Barta's bound for the Heisenberg model on a 9-site fragment of the square lattice

For 9 spins 1/2, H = Σ Sᵢ·Sⱼ over 10 bonds: 1–2, 2–3, 3–4, 3–6, 4–5, 4–7, 5–8, 6–7, 7–8, 7–9. Bound the lowest energy E with total Sᶻ = 1/2, and the step from E to the lowest energy with Sᶻ = 3/2.

Bounds are rounded outwards (lower ones down, upper ones up) unless marked “about”. Errors and the step's range come from the printed bounds.

Rotating the sublattice {1,3,5,7} by π about z (Marshall) makes every exchange element −1/2, so E ≥ min Hψ/ψ for any ψ > 0 on the 126 configurations with 4 spins down. By Lieb–Mattis the ground state has spin (5 − 4)/2 = 1/2, so E is its energy. If a counts antiparallel bonds, ψ = 1 has Hψ/ψ = 2.5 − a. As a is at most 10 and averages 10×2×4×5/(9×8) = 50/9, −7.5 ≤ E ≤ −3.055.

Take ψ = tᵃ with t = 1.32. Exchanging an antiparallel bond's spins adds −½t^(the change in a) to the diagonal energy. The worst configuration at each a:
a | configurations | down spins of the worst | Hψ/ψ
10 | 1 | {1,3,5,7} | −2.5 − ½(t⁻¹ + t⁻² + 4t⁻³ + 3t⁻⁴ + t⁻⁵) ≥ −4.655
9 | 2 | {2,3,5,7} | −2 − ½(t + t⁻¹ + 2t⁻² + 2t⁻³ + 2t⁻⁴ + t⁻⁵) ≥ −4.502
8 | 7 | {2,5,6,7} | −1.5 − ½(t + 5t⁻¹ + 2t⁻²) ≥ −4.628
7 | 20 | {2,4,7,8} | −1 − ½(t² + t + 2 + 3t⁻¹) ≥ −4.668
6 | 34 | {2,6,7,8} | −0.5 − ½(t³ + t² + 2t + 2t⁻¹) ≥ −4.599
5 | 32 | {1,6,7,8} | −½(2t³ + t² + 2t) ≥ −4.492
4 | 23 | {2,3,4,5} | 0.5 − ½(t⁵ + t³ + t² + t) ≥ −4.185
3 | 6 | {6,7,8,9} | 1 − ½(t⁵ + t³ + t²) ≥ −3.025
2 | 1 | {1,2,3,6} | 1.5 − ½(2t⁴) ≥ −1.536
So E ≥ −4.668. Raising t worsens the row a = 7, and lowering it a = 10. Numerically, those values of a hold 24% and 22% of the true state's weight.

For comparison, H is the sum of the stars of 1, 2, 3 and 4 bonds around {1,3,5,7}, with the minima −(1 + 2)/4, −(2 + 2)/4, −(3 + 2)/4 and −(4 + 2)/4, so E ≥ −0.75 − 1 − 1.25 − 1.5 = −4.5.

The eigenvector certifies −4.17091 ≤ E ≤ −4.17090. Barta's and Rayleigh's bounds, each optimized, with parameters counted after symmetry and errors relative to that upper end:
  tᵃ (1 parameter): −4.666 (12%) and −3.910 (6.3%)
  a factor per bond and site (18 parameters): −4.338 (4.0%) and −4.129 (1.0%)
  + pairs at distance 2 (30 parameters): −4.285 (2.7%) and −4.159 (0.29%)
  + all pairs (35 parameters): −4.240 (1.7%) and −4.1669 (0.096%)
Rayleigh's best t is about 1.484, and at its unrounded value Barta's bound is about −6.6.

With 3 spins down, such functions give [−3.596, −3.496]. So by them alone the step lies between −3.596 + 4.1669 = 0.5709 and −3.496 + 4.24 = 0.744. That sector's eigenvector certifies [−3.50802, −3.50801], and the two eigenvectors narrow the difference to [0.66288, 0.6629].